Temple's inequality by Wick ordering in three dimensions

(a) A particle in three dimensions has H = −∇² + V with V = x⁴/10 + x²y² + 2x²z² + y⁴/10 + z⁴/5 + z² (ħ²/2m = 1). E₀ is its lowest energy. Enclose E₀ from the mean and variance of H in a Gaussian.
(b) As in (a), with V = x⁴/10 + x²y² + 2x²z² + y⁴/10 + z⁴/2 + z².
(c) As in (a), with V = x⁴/10 + x²y² + 2x²z² + y⁴/10 + 2z⁴ + z².

Bounds are rounded outwards (lower ones down, upper ones up), and energy variances are rounded up. Gaps and percentages come from the rounded numbers as printed.

(a) The ground state is unchanged by every reversal of coordinates that keeps V; let E₁ be the next such level. With V₀ = 9x²/16 + 9y²/16 + z²,
  V − V₀ = (1/10)(x² + y² − 45/16)² + z⁴/5 + 4x²y²/5 + 2x²z² − 405/512
V₀'s first such excited state is the one that grows as x² times its Gaussian, at 3/4 + 3/4 + 1 + 3/2 + 3/2 = 11/2, so E₁ ≥ 11/2 − 405/512 > 47/10 = ρ. If E₁ ≥ ρ, then (H − E₀)(H − ρ) ≥ 0, so a state of mean energy η < ρ and variance σ² gives Temple's bounds η − σ²/(ρ − η) ≤ E₀ ≤ η.

If a Gaussian φ² gives x the variance α, the Wick powers :x²: = x² − α, :x³: = x³ − 3αx and :x⁴: = x⁴ − 6αx² + 3α² are orthogonal, with ⟨(:xⁿ:)²⟩ = n!αⁿ. Mixed powers are their products. In them, the constant term of Hφ/φ is η and the rest gives σ².

Take φ = e^(−x²/2 − y²/2 − z²), with variances (1/2, 1/2, 1/4). Then
  Hφ/φ = x⁴/10 + x²y² + 2x²z² + y⁴/10 + z⁴/5 − x² − y² − 3z² + 4
    = (1/10):x⁴: + :x²y²: + 2:x²z²: + (1/10):y⁴: + (1/5):z⁴: + (3/10):x²: − (1/5):y²: − (17/10):z²: + 47/16
  σ² = (1/10)²(3/2) + (1/4) + 2²(1/16) + (1/10)²(3/2) + (1/5)²(3/32) + (3/10)²(1/2) + (1/5)²(1/2) + (17/10)²(1/8) ≤ 0.96
with 38% of that from :z²:. So η = 47/16 and E₀ ≥ 47/16 − 0.96/(47/10 − 47/16) = 8997/3760 > 2.39.

Take φ = e^(−3x²/4 − y²/2 − 3z²/4), with variances (1/3, 1/2, 1/3). Then
  Hφ/φ = x⁴/10 + x²y² + 2x²z² + y⁴/10 + z⁴/5 − 9x²/4 − y² − 5z²/4 + 4
    = (1/10):x⁴: + :x²y²: + 2:x²z²: + (1/10):y⁴: + (1/5):z⁴: − (53/60):x²: − (11/30):y²: − (11/60):z²: + 1043/360
  σ² = (1/10)²(8/27) + (1/9) + 2²(4/81) + (1/10)²(3/2) + (1/5)²(8/27) + (53/60)²(2/9) + (11/30)²(1/2) + (11/60)²(2/9) ≤ 0.587
with 34% of that from :x²z²:. So η = 1043/360 and E₀ ≥ 1043/360 − 0.587/(47/10 − 1043/360) > 2.57.

So 2.57 ≤ E₀ ≤ 2.90, a gap of 12% of the zero-point energy. Numerically (uncertified) E₀ ≈ 2.807. On the same scale the lower bounds 2.39 and 2.57 miss it by 15% and 8.4%, and the upper bounds 2.94 and 2.90 by 4.7% and 3.3%.

(b) With V₀ = 9x²/16 + 9y²/16 + 25z²/16,
  V − V₀ = (1/10)(x² + y² − 45/16)² + (1/2)(z² − 9/16)² + 4x²y²/5 + 2x²z² − 243/256
V₀'s first such excited state is the one that grows as x² times its Gaussian, at 3/4 + 3/4 + 5/4 + 3/2 + 3/2 = 23/4, so E₁ ≥ 23/4 − 243/256 > 24/5 = ρ.

Take φ = e^(−x²/2 − y²/2 − z²), with variances (1/2, 1/2, 1/4). Then
  Hφ/φ = x⁴/10 + x²y² + 2x²z² + y⁴/10 + z⁴/2 − x² − y² − 3z² + 4
    = (1/10):x⁴: + :x²y²: + 2:x²z²: + (1/10):y⁴: + (1/2):z⁴: + (3/10):x²: − (1/5):y²: − (5/4):z²: + 479/160
  σ² = (1/10)²(3/2) + (1/4) + 2²(1/16) + (1/10)²(3/2) + (1/2)²(3/32) + (3/10)²(1/2) + (1/5)²(1/2) + (5/4)²(1/8) ≤ 0.814
with 31% of that from :x²y²:. So η = 479/160 and E₀ ≥ 479/160 − 0.814/(24/5 − 479/160) > 2.543.

Take φ = e^(−2x²/3 − y²/2 − 5z²/6), with variances (3/8, 1/2, 3/10). Then
  Hφ/φ = x⁴/10 + x²y² + 2x²z² + y⁴/10 + z⁴/2 − 16x²/9 − y² − 16z²/9 + 4
    = (1/10):x⁴: + :x²y²: + 2:x²z²: + (1/10):y⁴: + (1/2):z⁴: − (163/360):x²: − (13/40):y²: − (23/180):z²: + 9487/3200
  σ² = (1/10)²(243/512) + (9/64) + 2²(81/1600) + (1/10)²(3/2) + (1/2)²(243/1250) + (163/360)²(9/32) + (13/40)²(1/2) + (23/180)²(9/50) ≤ 0.525
with 39% of that from :x²z²:. So η = 9487/3200 and E₀ ≥ 9487/3200 − 0.525/(24/5 − 9487/3200) > 2.678.

So 2.678 ≤ E₀ ≤ 2.965, a gap of 9.9% of the zero-point energy. Numerically (uncertified) E₀ ≈ 2.8990. On the same scale the lower bounds 2.543 and 2.678 miss it by 12% and 7.6%, and the upper bounds 2.994 and 2.965 by 3.3% and 2.3%.

(c) With V₀ = 9x²/16 + 9y²/16 + 9z²/4,
  V − V₀ = (1/10)(x² + 5y²/6 + 5z²/3 − 45/16)² + (11/360)(y² − 50z²/11 − 135/88)² + (12/11)(z² − 65/192)² + 5x²y²/6 + 5x²z²/3 − 3035/3072
V₀'s first such excited state is the one that grows as x² times its Gaussian, at 3/4 + 3/4 + 3/2 + 3/2 + 3/2 = 6, so E₁ ≥ 6 − 3035/3072 > 5 = ρ.

Take φ = e^(−x²/2 − y²/2 − z²), with variances (1/2, 1/2, 1/4). Then
  Hφ/φ = x⁴/10 + x²y² + 2x²z² + y⁴/10 + 2z⁴ − x² − y² − 3z² + 4
    = (1/10):x⁴: + :x²y²: + 2:x²z²: + (1/10):y⁴: + 2:z⁴: + (3/10):x²: − (1/5):y²: + :z²: + 131/40
  σ² = (1/10)²(3/2) + (1/4) + 2²(1/16) + (1/10)²(3/2) + 2²(3/32) + (3/10)²(1/2) + (1/5)²(1/2) + (1/8) ≤ 1.1
with 34% of that from :z⁴:. So η = 131/40 and E₀ ≥ 131/40 − 1.1/(5 − 131/40) = 7279/2760 > 2.63.

Take φ = e^(−x²/2 − y²/2 − 9z²/8), with variances (1/2, 1/2, 2/9). Then
  Hφ/φ = x⁴/10 + x²y² + 2x²z² + y⁴/10 + 2z⁴ − x² − y² − 65z²/16 + 17/4
    = (1/10):x⁴: + :x²y²: + 2:x²z²: + (1/10):y⁴: + 2:z⁴: + (11/45):x²: − (1/5):y²: − (19/48):z²: + 3527/1080
  σ² = (1/10)²(3/2) + (1/4) + 2²(4/81) + (1/10)²(3/2) + 2²(128/2187) + (11/45)²(1/2) + (1/5)²(1/2) + (19/48)²(8/81) ≤ 0.777
with 32% of that from :x²y²:. So η = 3527/1080 and E₀ ≥ 3527/1080 − 0.777/(5 − 3527/1080) > 2.81.

So 2.81 ≤ E₀ ≤ 3.27, a gap of 14% of the zero-point energy. Numerically (uncertified) E₀ ≈ 3.202. On the same scale the lower bounds 2.63 and 2.81 miss it by 18% and 12%, and the upper bounds 3.28 and 3.27 by 2.4% and 2.1%.